XY network of six spins with a mode that stretches two bonds

With Pauli matrices X, Y, Z, and no cut-off on the quanta, whose energy is the unit,
H = h + a†a + gV(a + a†), g = 0.3,
h = −0.25(X₁X₂ + Y₁Y₂ + X₂X₃ + Y₂Y₃ + X₂X₄ + Y₂Y₄ + X₂X₆ + Y₂Y₆ + X₃X₄ + Y₃Y₄ + X₃X₅ + Y₃Y₅ + X₄X₅ + Y₄Y₅ + X₄X₆ + Y₄Y₆ + X₅X₆ + Y₅Y₆),
V = X₂X₄ + Y₂Y₄ + X₃X₅ + Y₃Y₅.
Enclose the lowest energy E.

Bounds are rounded outwards (lower ones down, upper ones up). Gaps come from the printed numbers.

h has the lowest level −2.767. With |A|² = A†A, dropping |a + gV|² leaves h − 0.09V² ≥ −3.616, where
V² = 4 − 2(Z₂Z₄ + Z₃Z₅) + 2(X₂X₃X₄X₅ + X₂Y₃X₄Y₅ + Y₂X₃Y₄X₅ + Y₂Y₃Y₄Y₅).
The bound ignores the commutators
C = [h, V] = −0.5i(X₁Z₂Y₄ − Y₁Z₂X₄ − X₂Y₃Z₄ + Y₂X₃Z₄ + Z₂X₃Y₄ − Z₂Y₃X₄ + X₂Z₃Y₅ − Y₂Z₃X₅ − X₂Z₄Y₅ + Y₂Z₄X₅ − X₂Z₄Y₆ + Y₂Z₄X₆ − Z₂X₄Y₆ + Z₂Y₄X₆ − X₃Y₄Z₅ + Y₃X₄Z₅ + Z₃X₄Y₅ − Z₃Y₄X₅ − X₃Z₅Y₆ + Y₃Z₅X₆),
D = [V, C] = X₁X₂ + Y₁Y₂ + X₂X₆ + Y₂Y₆ + X₄X₆ + Y₄Y₆ + X₅X₆ + Y₅Y₆ + 2(X₂X₃ + Y₂Y₃ + X₃X₄ + Y₃Y₄ + X₄X₅ + Y₄Y₅) − 2(X₂X₃Z₄Z₅ + X₂Z₃Z₄X₅ + Y₂Y₃Z₄Z₅ + Y₂Z₃Z₄Y₅ + Z₂Z₃X₄X₅ + Z₂Z₃Y₄Y₅),
C†C = 5 + 0.5(X₁X₃ + Y₁Y₃ − Z₁Z₄ + X₁X₆ + Y₁Y₆ − Z₂Z₃ − Z₂Z₆ − Z₃Z₆ − Z₄Z₅ + X₄X₆ + Y₄Y₆ − Z₄Z₆ + X₅X₆ + Y₅Y₆) + 1.5(X₂X₄ + Y₂Y₄) − 2(Z₂Z₅ + Z₃Z₄) + X₃X₅ + Y₃Y₅ + X₃X₆ + Y₃Y₆ + 0.5(X₁X₂X₃X₄ + X₁Y₂Y₃X₄ + Y₁X₂X₃Y₄ + Y₁Y₂Y₃Y₄ − X₁Z₂X₃Z₅ − X₁Z₂Z₃X₅ − Y₁Z₂Y₃Z₅ − Y₁Z₂Z₃Y₅ + X₁X₂X₄X₅ + X₁Y₂X₄Y₅ + Y₁X₂Y₄X₅ + Y₁Y₂Y₄Y₅ + X₁X₂X₄X₆ + X₁Y₂X₄Y₆ + Y₁X₂Y₄X₆ + Y₁Y₂Y₄Y₆ + X₂X₃Y₄Y₅ + X₂X₃Z₄Z₅ + Y₂Y₃X₄X₅ + Y₂Y₃Z₄Z₅ + Z₂X₃X₄Z₅ + Z₂Y₃Y₄Z₅ + X₂X₃Y₄Y₆ + X₂Y₃Y₄X₆ + Y₂X₃X₄Y₆ + Y₂Y₃X₄X₆ + X₂X₃X₅X₆ + X₂Y₃X₅Y₆ + Y₂X₃Y₅X₆ + Y₂Y₃Y₅Y₆ − Z₂X₃Z₅X₆ − Z₂Y₃Z₅Y₆ − Z₂Z₃X₅X₆ − Z₂Z₃Y₅Y₆ + X₂X₄X₅X₆ + X₂Y₄X₅Y₆ − X₂Z₄Z₅X₆ + Y₂X₄Y₅X₆ + Y₂Y₄Y₅Y₆ − Y₂Z₄Z₅Y₆ − Z₂X₄Z₅X₆ − Z₂Y₄Z₅Y₆ + X₃X₄X₅X₆ + X₃Y₄Y₅X₆ + Y₃X₄X₅Y₆ + Y₃Y₄Y₅Y₆ − Z₃Z₄X₅X₆ − Z₃Z₄Y₅Y₆) + 2.5(X₂X₃X₄X₅ + Y₂Y₃Y₄Y₅) + 2(X₂Y₃Y₄X₅ + Y₂X₃X₄Y₅ + Z₂Z₃Z₄Z₅) − X₂Z₃X₄Z₅ − Y₂Z₃Y₄Z₅ − Z₂X₃Z₄X₅ − Z₂Y₃Z₄Y₅ + X₂X₃X₄X₆ + Y₂Y₃Y₄Y₆ − 0.5(X₁Z₂X₃Y₄Z₅Y₆ − X₁Z₂Y₃Y₄Z₅X₆ − Y₁Z₂X₃X₄Z₅Y₆ + Y₁Z₂Y₃X₄Z₅X₆).

Eigenstates have ⟨[H, Va]⟩ = ⟨(C − V)a − gV²⟩ = 0. Adding cg times this and its adjoint turns the square into |a + g(1 − c)V − gcC|², and leaves h − g²[(1 + c²)V² − c(1 − c)D + c²C†C]. Its lowest level, a lower bound on E for any c, is at least −3.566 at c = 0.05, −3.539 at 0.1, −3.536 at 0.15, −3.555 at 0.2 and −3.597 at 0.25 (near the best of eleven values tried, 20 ms in all). For c = 0.15 the operator is
h − 0.092025V² + 0.011475D − 0.002025C†C.

The adiabatic bound works with the coordinate q = (a + a†)/2 instead. The zero-point energy of an oscillator of frequency κ gives a†a ≥ (1 − κ²)q² − (1 − κ)/2, and what is left can be minimized at each q. The lowest level of h + 0.6qV is concave in q, so it lies above its chords, and its slope is at most 2.4 in size. At q = −1.4, −1.2, …, 1.4 it is at least −5.228, −4.831, −4.447, −4.076, −3.721, −3.384, −3.065, −2.767, −2.491, −2.239, −2.015, −1.822, −2.019, −2.347, −2.723. With κ = 0.25 the worst piece is −2.527 + 1.92q + 0.9375q² − 0.375, at q ≈ −1.024, so E ≥ −3.886. A finer and wider grid gives −3.884 at κ = 0.25, and a coherent state at q = −0.95 gives E ≤ −3.449.

Ritz gives −3.199 with 1 quantum, −3.377 with 2, −3.476 with 4 and −3.486550 with 8. From below, E ≥ x if every 64×64 pivot Fₙ = h + n − x − (n + 1)g²VFₙ₊₁⁻¹V is positive, where a completed square shows Fₙ ≥ n/2 for large n. With that and Ritz at 19 quanta, E is in [−3.4865635, −3.4865634] (0.1 s). Relative to the shift from h's level (≈ 0.720) the gaps are 18% (square), 6.9% (commutator) and 55% (adiabatic).

uncertified means | h | V² | D | C†C
lowest level at c = 0 | −2.64 | 10.80 | 13.63 | 24.44
at c = 0.15 | −2.61 | 11.11 | 12.77 | 24.46
Ritz state, with ⟨a†a⟩ ≈ 0.86 | −2.57 | 11.15 | 12.28 | 24.53

As g varies, with the lower bounds on the left:
g | square | commutator (c) | adiabatic (κ) | E | coherent state
0.075 | −2.813 | −2.807 (0.15) | −2.961 (0.82) | [−2.803, −2.802] | −2.799
0.15 | −2.956 | −2.931 (0.15) | −3.192 (0.6) | [−2.918, −2.917] | −2.905
0.225 | −3.214 | −3.162 (0.15) | −3.485 (0.4) | [−3.132, −3.131] | −3.106
0.3 | −3.616 | −3.536 (0.15) | −3.884 (0.25) | [−3.487, −3.486] | −3.449
0.45 | −4.987 | −4.881 (0.1) | −5.266 (0.1) | [−4.817, −4.816] | −4.785
0.6 | −7.226 | −7.143 (0.05) | −7.565 (0.05) | [−7.089, −7.088] | −7.075